Cutting a C₁₄H₁₄ dianion with one hexagon into fragments: lower bounds in the Hubbard model

The neutral parent is C₁₄H₁₄, with the SMILES [CH2]C(=CC=C)c1ccc(C=C)c([CH2])c1. Its 14 carbons, numbered in that order, have one π orbital each, and the 14 bonds are 1–2–3–4–5, 6–7–8–9–10–11, 12–13, 2–6, 6–14, 9–12 and 12–14. The Hamiltonian is H = −t Σ hᵢⱼ + U Σ nᵢ↑nᵢ↓, where hᵢⱼ = Σσ (c†ᵢσ cⱼσ + h.c.) hops along a bond. Here t = 1 and U = 4, so energies are in units of t.

We bound E₀, the lowest energy of this finite lattice model with 16 π electrons, using interacting pieces of at most six atoms.

Bounds are rounded outwards (lower ones down, upper ones up). Gaps and percentages come from the printed numbers.

From above, the best determinant found, which breaks spin symmetry with |n↑ − n↓| up to 0.84, gives −0.134 and a matrix-product state of bond dimension 200 gives E₀ ≤ −2.122, with a hopping energy of −14.1. For a lower bound, put xᵢ = nᵢ − 1 and qᵢ = xᵢ²/2. Since Σxᵢ = 2, the on-site terms equal 4Σqᵢ + 4, and any multiple μ(Σxᵢ − 2) can be subtracted. If H is cut into pieces, E₀ is at least the sum of their lowest eigenvalues, each taken over all electron numbers N and spins S (Anderson's bound).

Start with the bonds. Each term is shared equally among those of the 14 pieces that contain it. Here μ = 2.4, which leaves a constant of 8.8. Like pieces share a row.

piece | how many | N, S | energy ≥
−h₁₂ + 4q₁ + (4/3)q₂ − 2.4x₁ − 0.8x₂ | 2 | 3, 1/2 | −1.276
−h₂₃ + (4/3)q₂ + 2q₃ − 0.8x₂ − 1.2x₃ | 6 | 2, 0 | −1.350
−h₂₆ + (4/3)(q₂ + q₆) − 0.8(x₂ + x₆) | 2 | 2, 0 | −1.442
−h₃₄ + 2(q₃ + q₄) − 1.2(x₃ + x₄) | 2 | 2, 0 | −1.237
−h₄₅ + 2q₄ + 4q₅ − 1.2x₄ − 2.4x₅ | 2 | 3, 1/2 | −1.305

So E₀ ≥ 8.8 − 2×1.276 − 6×1.350 − 2×1.442 − 2×1.237 − 2×1.305 = −9.820. The pieces' ground states disagree: ⟨q₄⟩ is 0.138 in {3, 4} but 0.225 in {4, 5} (the trial state has 0.152). Moving a little of a term to the piece where it contributes the higher energy raises the sum.

The next table tunes the shares, then adds a free-electron piece that spans the whole graph (its minimum is −Σ|one-electron levels|), and then lets overlapping pieces trade terms Sᵢ·Sⱼ, xᵢxⱼ and longer hops that cancel in the sum. Each entry has its own tuned μ. A piece that lies inside a larger one is dropped. A linking piece is a bond that those rings miss, with its neighbours if that makes at most six.

pieces | how many | atoms in each | equal | tuned | free piece | trades | gap/hopping energy | seconds
bonds | 14 | 2 | −9.74 | −9.43 | −6.06 | −6.06 | 28% | 2.2
stars (an atom and its neighbours) | 10 | 3–4 | −4.34 | −3.41 | −3.41 | −3.29 | 8.3% | 3.4
connected triples | 18 | 3 | −5.62 | −4.86 | −4.46 | −4.14 | 14% | 5.4
hexagons with linking pieces | 6 | 4–6 | −3.79 | −2.80 | −2.80 | −2.65 | 3.7% | 18
connected sets of four | 26 | 4 | −5.27 | −3.21 | −3.21 | −3.06 | 6.7% | 35
bonds with all their neighbours | 10 | 4–6 | −4.31 | −2.91 | −2.91 | −2.73 | 4.3% | 32

For the hexagons with linking pieces, the three steps remove 59%, 0% and 9% of the equal shares' gap.

Here is a whole certificate on the hexagons with linking pieces, with the shares from the column “tuned” rounded. Here μ = 1.25, which leaves a constant of 6.5. One piece is left with no terms. A piece's slack is its mean in the trial state less its bound.

piece | copies | N, S | energy ≥ | slack
−(h₁₂ + h₂₆) − 0.7h₂₃ − 0.35h₆₇ − 0.55h₆,₁₄ + 4q₁ + 3.65q₂ + 1.1q₃ + 2.65q₆ + 0.35q₇ + 1.05q₁₄ − 1.25x₁ − 1.15x₂ − 0.3x₃ − 0.7x₆ − 0.1x₇ − 0.25x₁₄ | 1 | 7, 1/2 | −2.302 | 0.179
−0.3h₂₃ − (h₃₄ + h₄₅) + 0.35q₂ + 2.9q₃ + 4(q₄ + q₅) − 0.1x₂ − 0.95x₃ − 1.25(x₄ + x₅) | 1 | 4, 0 | −1.561 | 0.058
−0.65h₆₇ − 0.45h₆,₁₄ − h₇₈ − 0.6h₈₉ − 0.35h₉,₁₂ − 0.3h₁₂,₁₄ + 1.35q₆ + 3.65q₇ + 3.35q₈ + 1.2q₉ + 0.65q₁₂ + 2.05q₁₄ − 0.55x₆ − 1.15x₇ − 1.1x₈ − 0.45x₉ − 0.3x₁₂ − 0.7x₁₄ | 1 | 7, 1/2 | −2.299 | 0.206
−0.4h₈₉ − (h₉,₁₀ + h₁₀,₁₁) − 0.2h₉,₁₂ + 0.65q₈ + 2.7q₉ + 4(q₁₀ + q₁₁) + 0.2q₁₂ − 0.15x₈ − 0.8x₉ − 1.25(x₁₀ + x₁₁) | 1 | 5, 1/2 | −1.714 | 0.154
−0.45h₉,₁₂ − h₁₂,₁₃ − 0.7h₁₂,₁₄ + 0.1q₉ + 3.15q₁₂ + 4q₁₃ + 0.9q₁₄ − 0.95x₁₂ − 1.25x₁₃ − 0.3x₁₄ | 1 | 5, 1/2 | −1.470 | 0.125

So E₀ ≥ 6.5 − 2.302 − 1.561 − 2.299 − 1.714 − 1.470 = −2.846. The slacks add up to 0.722, which is this certificate's gap up to rounding, and 29% of that lies in the piece on {6, 7, 8, 9, 12, 14}. The best entry in the table of all the cuts gives −2.65 ≤ E₀ ≤ −2.122.